Order of two Bloch levels at k = (0, 0, 1) in a face-centred orthorhombic lattice with space group Fmm2

A particle in the infinite continuum has H = −∇² + V, with

V = −4 C₁ − 2.5 C₂
C₁ = cos x cos y cos z
C₂ = cos 2x sin 2z

The coordinates are the phases bᵢ·r of the conventional cell's reciprocal basis, so ∇² = ∂x² + 0.75∂y² + 1.25∂z², with energies in units of ħ²b₁²/2m. Reciprocal vectors G = (h, j, l) have integer entries that are all even or all odd, and |G|² = h² + 0.75j² + 1.25l².

At Bloch vector k = (0, 0, 1), sector A is even under (x, y, z) → (x, −y, z), and odd under (−x, y, z). Sector B is odd under (−x, y, z) and (x, −y, z). Bound their lowest levels, E_A and E_B, and Δ = E_B − E_A.

Bounds are rounded outwards (lower ones down, upper ones up). Percentages, and bounds on Δ for this V, come from the printed numbers.

Term by term V ≥ −(4×1 + 2.5×1) = −6.5, and subdividing the cell proves V ≥ v = −5.64.

Sector A has symmetrized waves of kinetic energy 1.75, 5.25, 5.25, …, of which ten are needed.

function | kinetic energy t | mean square
f₁ = sin x cos y | 1.75 | 1/4
f₂ = sin 2x cos z | 5.25 | 1/4
f₃ = sin x cos y sin 2z | 6.75 | 1/8
f₄ = sin x cos y cos 2z | 6.75 | 1/8
f₅ = sin 2x cos 2y cos z | 8.25 | 1/8
f₆ = sin 3x cos y | 9.75 | 1/4
f₇ = sin 3x cos y sin 2z | 14.75 | 1/8
f₈ = sin 3x cos y cos 2z | 14.75 | 1/8
f₉ = sin 4x sin z | 17.25 | 1/4
f₁₀ = sin 4x sin 3z | 27.25 | 1/4

C₁f₁ = (1/4) f₂ + (1/4) f₅
C₂f₁ = −(1/2) f₃ + (1/2) f₇
Vf₁ = −f₂ + 1.25 f₃ − f₅ − 1.25 f₇
C₁f₂ = (1/4) f₁ + (1/4) f₄ + (1/4) f₆ + (1/4) f₈
C₂f₂ = (1/4) f₉ + (1/4) f₁₀
Vf₂ = −f₁ − f₄ − f₆ − f₈ − 0.625 f₉ − 0.625 f₁₀

So f₁ has energy θ = 1.75, and squared couplings (after normalization) w₂ = 1² = 1, w₃ = 1.25²/2 = 0.78125, w₅ = 1²/2 = 0.5 and w₇ = 1.25²/2 = 0.78125. Orthogonal to f₁ and f₂, H ≥ t + v ≥ 5.25 − 5.64 = −0.39. So E = −0.4 is a lower bound if the Schur complement of H − E on f₁ and f₂ is nonnegative. Each other function lowers that by at most the product of its couplings over t + v − E, which leaves 1/4 × [[a, b], [b, c]], with
a = 2.15 − 0.78125/1.51 − 0.5/3.01 − 0.78125/9.51 ≥ 1.384
c = 5.65 − 0.5/1.51 − 1/4.51 − 0.5/9.51 − 0.390625/12.01 − 0.390625/22.01 ≥ 4.994
b = −1
As a > 0 and ac ≥ b², E_A ≥ −0.4. From above, f₁ + u f₂ has energy (1.75 − 2 u + 5.25 u²)/(1 + u²), and u = 0.27 gives E_A ≤ 1.49.

Sector B starts at t = 1.75, 6.75, 6.75, …, of which nine are needed.

function | t | mean square
g₁ = sin x sin y | 1.75 | 1/4
g₂ = sin x sin y sin 2z | 6.75 | 1/8
g₃ = sin 2x sin 2y cos z | 8.25 | 1/8
g₄ = sin 2x sin 2y sin z | 8.25 | 1/8
g₅ = sin 3x sin y | 9.75 | 1/4
g₆ = sin 3x sin y sin 2z | 14.75 | 1/8
g₇ = sin 2x sin 2y sin 3z | 18.25 | 1/8
g₈ = sin x sin y cos 4z | 21.75 | 1/8
g₉ = sin 3x sin y cos 4z | 29.75 | 1/8

C₁g₁ = (1/4) g₃
C₂g₁ = −(1/2) g₂ + (1/2) g₆
Vg₁ = 1.25 g₂ − g₃ − 1.25 g₆
C₁g₂ = (1/8) g₄ + (1/8) g₇
C₂g₂ = −(1/4) g₁ + (1/4) g₅ + (1/4) g₈ − (1/4) g₉
Vg₂ = 0.625 g₁ − 0.5 g₄ − 0.625 g₅ − 0.5 g₇ − 0.625 g₈ + 0.625 g₉

Here θ = 1.75, and w₂ = 1.25²/2 = 0.78125, w₃ = 1²/2 = 0.5 and w₆ = 1.25²/2 = 0.78125. Keeping g₁ and g₂, with E = 1.1 below 6.75 − 5.64:
a = 0.65 − 0.5/1.51 − 0.78125/8.01 ≥ 0.221
c = 2.825 − 0.125/1.51 − 0.390625/3.01 − 0.125/11.51 − 0.1953125/15.01 − 0.1953125/23.01 ≥ 2.58
b = 0.625
As a > 0 and ac ≥ b², E_B ≥ 1.1. From above, g₁ + u g₂ has energy (1.75 + 1.25 u + 3.375 u²)/(1 + 0.5 u²), and u = −0.24 gives E_B ≤ 1.60.

So far −0.39 ≤ Δ ≤ 2, which leaves the order open. Now let P project on a sector's n functions of least kinetic energy, listed above or not. Ritz's upper bound ignores the rest. Schur's lower bound keeps the couplings to them, but lowers V to −5.64 among them. Aronszajn's lowers W = V + 5.64 ≥ 0 to WP(PWP)⁻¹PW, and also bounds the second level, which Temple's inequality needs.

sector | n | Ritz (upper) | Schur | Aronszajn | Temple | (upper − best lower)/splitting | time
A | 1 | 1.75 | −0.89 | −0.68 | no bound | 938% | 4 ms
A | 3 | 1.49 | 0.22 | 0.38 | no bound | 429% | 4 ms
A | 8 | 1.27 | 1.15 | 1.16 | 0.89 | 42% | 5 ms
A | 20 | 1.2088 | 1.2032 | 1.2034 | 1.1804 | 2.1% | 5 ms
A | 45 | 1.20468 | 1.20455 | 1.20455 | 1.20359 | 0.050% | 9 ms
A | 100 | 1.2045728 | 1.2045711 | 1.2045712 | 1.2045485 | 0.00062% | 20 ms
B | 1 | 1.75 | 0.37 | 0.49 | no bound | 487% | 4 ms
B | 3 | 1.60 | 1.14 | 1.18 | −0.95 | 162% | 4 ms
B | 7 | 1.523 | 1.422 | 1.424 | 1.353 | 38% | 4 ms
B | 16 | 1.4662 | 1.4626 | 1.4627 | 1.4539 | 1.4% | 5 ms
B | 37 | 1.463583 | 1.463529 | 1.463529 | 1.463171 | 0.021% | 7 ms
B | 82 | 1.4635371 | 1.4635359 | 1.4635359 | 1.4635251 | 0.00046% | 17 ms

Hence 0.2589631 ≤ Δ ≤ 0.2589659, and A is lower. Among all the levels at this k (uncertified), E_A is band 4 and E_B is band 5.

First-order perturbation theory gives Δ = 0, missing the splitting. Second order gives 1.75 − 1/3.5 − 0.78125/5 − 0.5/6.5 − 0.78125/13 ≈ 1.1710 for A, which is provably too low, by about 13% of |Δ|. For B it gives 1.75 − 0.78125/5 − 0.5/6.5 − 0.78125/13 ≈ 1.4567, which is provably too low, by about 2.6% of |Δ|.

With λV in place of V, the two unrounded second-order sums predict Δ ≈ 0.2857 λ².

λ | predicted | certified Δ
−1 | 0.286 | [0.258, 0.259]
0.25 | 0.0179 | [0.0177, 0.0178]
0.5 | 0.0714 | [0.0695, 0.0696]
1 | 0.286 | [0.258, 0.259]
2 | 1.14 | [0.845, 0.846]
4 | 4.57 | [2.40, 2.41]